Diffusion coefficient of an exclusion process with longer or concerted jumps

Each site of an infinite chain is empty (0) or holds a particle (1). Strings of adjacent sites change at these rates:
0100 ⇌ 0010: 2 both ways
1101 ⇌ 1011: 1 both ways
110 ⇌ 011: 1 both ways
In equilibrium the sites are independent, and 0, 1 have probabilities 2/3, 1/3. Particles are conserved, so there is no gap: if nothing else is conserved, hydrodynamics predicts that a wave of small wave number k relaxes at the rate Dk². Bound the Green–Kubo coefficient D.

Bounds are rounded outwards (lower ones down, upper ones up). Percentages come from the printed bounds, and the one after “at least” is rounded down.

The density is 1/3, and the particle number's variance per site is χ = 2/9. By the Varadhan–Spohn formula, Dχ is the infimum of ΣPc(d + δG)². The sum is over the forward moves, of probability P, rate c and particle displacement d, and δG is the change in any weighted count G of local patterns. G = 0 gives Dχ ≤ (8/81)(2) + (2/81) + (2/27)(4) = 14/27, so D ≤ 7/3.

Upper bounds. Let N count a pattern, with * for any site. Scaling one count optimally removes b²/A, where b = ΣPc·d·δG and A = ΣPc·δG². For G = N(1*11) − N(11*1), the flux Pc splits by (d, δG) as (1, 0): 358/2187, (1, 1): 112/2187, (1, 2): 16/2187, (2, −2): 32/19683, (2, −1): 304/19683, (2, 0): 262/6561, (2, 1): 304/19683, (2, 2): 32/19683. The distinct gains from a pattern of up to 4 sites that contains no 0, alone or less its mirror image:
G | b | A | D ≤
N(1*11) | 8/243 | 160/2187 | 2.267
N(1*11) − N(11*1) | 16/243 | 272/2187 | 2.177

Lower bounds. Take other reversible rates a, of either sign, on the same moves, such that forward minus backward rates in a window equal h(window less its last site) − h(window less its first). Then ΣPa·δG = 0 for every G, and Cauchy–Schwarz gives Dχ ≥ (ΣPad)²/Σ(Pa²/c).
With each rule padded to 4 sites (an odd extra site goes on the right), take a = 1 for 0100→0010, −1 for 1101→1011, 2 for 1100→0110, 2 for 1101→0111. Then h = [*1*] − [*11] + [1*1] + [11*], where brackets test a pattern. So Dχ ≥ (10/27)²/(10/27), and D ≥ 5/3.
With each rule padded to 6 sites (an odd extra site goes on the right), take a = 4 for 001000→000100, 4 for 001001→000101, 4 for 101000→100100, 4 for 101001→100101, −2 for 011010→010110, 2 for 111011→110111, 7 for 011000→001100, 7 for 011001→001101, 5 for 011010→001110, 5 for 011011→001111, 5 for 111000→101100, 5 for 111001→101101, 1 for 111010→101110, 1 for 111011→101111, and otherwise 0. Then h = 4[**1**] − 4[**11*] + 4[*1*1*] + 3[*11**] − 2[*111*] + 2[1*11*] + 2[1*111] − 2[11*11] − 2[111**]. So Dχ ≥ (32/27)²/(2398/729), and D ≥ 1.921.

Optimizing over all patterns, or all such rates, within a window:
sites | independent choices of a | D ≥ | D ≤ | seconds
2 | – | – | 2.334 | <0.01
3 | – | – | 2.334 | <0.01
4 | 2 | 1.666 | 2.177 | <0.01
5 | – | – | 2.140 | 0.02
6 | 4 | 1.923 | 2.107 | 0.07
7 | – | – | 2.089 | 0.3
8 | 11 | 1.965 | 2.075 | 1
10 | 37 | 1.982 | – | 1

So 1.982 ≤ D ≤ 2.075, a width of 4.5% of the upper bound. The uncorrelated estimate G = 0 is too high by at least 12%. With the same rates at other densities (a on 8 sites, G on 7):
density | bound from G = 0 | D ≥ | D ≤
1/19 | 2.009 | 1.992 | 1.997
1/7 | 2.062 | 1.958 | 1.986
3/5 | 3.080 | 2.712 | 2.837
9/11 | 4.009 | 3.905 | 3.933